Lowest level of a polyomino of 14 squares with repulsive walls

· · · A B ·
· C D E F G
· H I J · K
L M N · · ·

In the union of these 14 unit squares, a particle has the energy ∫|∇ψ|² + ∮αψ², so that ∂ψ/∂n + αψ = 0 on the boundary. Here α = 0.5 on every wall. Bound the lowest eigenvalue λ, in the continuum. How does λ respond to a change of one wall?

Bounds are rounded outwards (lower ones down, upper ones up). Gaps come from the printed bounds.

A constant ψ gives λ ≤ (0.5×22)/14 = 11/14. Along a straight run of squares, the energy per unit probability is at least the lowest level of an interval with the same length and end coefficients.

direction | runs | length | α at the ends | level ≥
along x | AB | 2 | 0.5, 0.5 | 0.4267
along x | CDEFG | 5 | 0.5, 0.5 | 0.1386
along x | HIJ, LMN | 3 | 0.5, 0.5 | 0.2644
along x | K | 1 | 0.5, 0.5 | 0.9219
along y | AEJ, CHM, DIN | 3 | 0.5, 0.5 | 0.2644
along y | BF, GK | 2 | 0.5, 0.5 | 0.4267
along y | L | 1 | 0.5, 0.5 | 0.9219

No square's two runs are cheaper than C's, so slicing gives λ ≥ 0.403.

From above, try a piecewise bilinear ψ with these corner values:

 ·  ·  ·  9 11  8  ·
 · 11 14 15 15 10  5
 · 14 19 19 14  8  6
 6 13 18 16 11  4  4
 7 10 13 10  ·  ·  ·

Summed over A to N, ∫|∇ψ|² = (160 + 154 + 196 + 124 + 76 + 196 + 84 + 156 + 34 + 204 + 64 + 172 + 196 + 220)/6 = 1018/3 and ∫ψ² = (5704 + 4432 + 7666 + 10162 + 8962 + 5068 + 1932 + 9294 + 11680 + 8202 + 1120 + 2998 + 6658 + 7420)/36 = 45649/18. The integral of ψ² is 7220/3 where α = 0.5. So λ ≤ 27768/45649 ≤ 0.6083.

Hersch's method gives each shared edge its own number p, and adds p∫ψ² over that edge to the energy on one side and −p∫ψ² on the other, which changes nothing in total. Each square then separates into intervals with these Robin coefficients at their ends (α at walls), and λ is at least the lowest square's level. The table gives each interval's two coefficients and its ground state, with rounded constants and coordinates measured within the square, and adds up the exact levels, each rounded down.

square | x ends: ground state | y ends: ground state | level ≥
A | (0.5, 0.138): cos(0.761x − 0.58) | (−0.334, 0.5): sinh(0.0308(1−y) + 0.062) | 0.5788 − 0.0010 = 0.5778
B | (−0.138, 0.5): cos(0.511x + 0.26) | (−0.092, 0.5): cos(0.564y + 0.16) | 0.2609 + 0.3178 = 0.5787
C | (0.5, −0.141): cos(0.507x − 0.78) | (−0.089, 0.5): cos(0.567y + 0.16) | 0.2571 + 0.3214 = 0.5785
D | (0.141, 0.064): cos(0.447x − 0.31) | (−0.042, 0.5): cos(0.615y + 0.068) | 0.2001 + 0.3778 = 0.5779
E | (−0.064, 0.337): cos(0.480x + 0.13) | (0.044, 0.334): cos(0.590y − 0.074) | 0.2301 + 0.3478 = 0.5779
F | (−0.337, 0.587): sin(0.219(1−x) + 0.36) | (0.5, 0.092): cos(0.728y − 0.60) | 0.0481 + 0.5296 = 0.5777
G | (−0.587, 0.5): cosh(0.626(1−x) + 1.1) | (0.558, 0.5): cos(0.985y − 0.52) | −0.3916 + 0.9703 = 0.5787
H | (0.5, −0.104): cos(0.551x − 0.74) | (0.195, 0.089): cos(0.524y − 0.36) | 0.3031 + 0.2748 = 0.5779
I | (0.104, 0.184): cos(0.529x − 0.19) | (0.277, 0.042): cos(0.546y − 0.47) | 0.2797 + 0.2982 = 0.5779
J | (−0.184, 0.5): cos(0.450x + 0.39) | (0.5, −0.044): cos(0.613y − 0.68) | 0.2023 + 0.3754 = 0.5777
K | (0.5, 0.5): cos(0.960x − 0.48) | (0.5, −0.558): cosh(0.586y + 1.3) | 0.9219 − 0.3435 = 0.5784
L | (0.5, −0.558): cosh(0.586x + 1.3) | (0.5, 0.5): cos(0.960y − 0.48) | −0.3435 + 0.9219 = 0.5784
M | (0.558, −0.065): cos(0.625x − 0.73) | (0.5, −0.195): cos(0.434y − 0.86) | 0.3907 + 0.1881 = 0.5788
N | (0.065, 0.5): cos(0.707x − 0.092) | (0.5, −0.277): sin(0.280y + 0.51) | 0.5000 + 0.0786 = 0.5786

Hence λ ≥ 0.5777, set by F and J. Subdividing tightens this. Each row below uses the optimal p on its grid for the lower bound, and Rayleigh–Ritz with piecewise biquadratic functions for the upper one. Graded parts grow as 1:3:5:… from both ends.

parts per side | numbers p | functions | lower | upper | gap/upper | time
1 | 17 | 79 | 0.5782 | 0.5843 | 1.0% | 10 ms
2 equal | 90 | 269 | 0.5814 | 0.5837 | 0.39% | 30 ms
4 graded | 404 | 985 | 0.58274 | 0.58343 | 0.12% | 60 ms
8 graded | 1704 | 3761 | 0.58320 | 0.58339 | 0.033% | 0.2 s
16 graded | 6992 | 14689 | 0.583331 | 0.583379 | 0.0082% | 1.0 s

With a single wall changed, the same two methods give these enclosures of λ, for seven of the 16 walls.

wall | α | lower | upper
right of J | 0.5 → 0 | 0.5413 | 0.5415
bottom of LMN | 0.5 → 0 | 0.4638 | 0.4640
right of B | 0.5 → 0 | 0.5596 | 0.5598
top of L | 0.5 → 0 | 0.5618 | 0.5620
top of CD | 0.5 → 0 | 0.4795 | 0.4798
bottom of F | 0.5 → 0 | 0.5534 | 0.5536
bottom of J | 0.5 → 0 | 0.5388 | 0.5390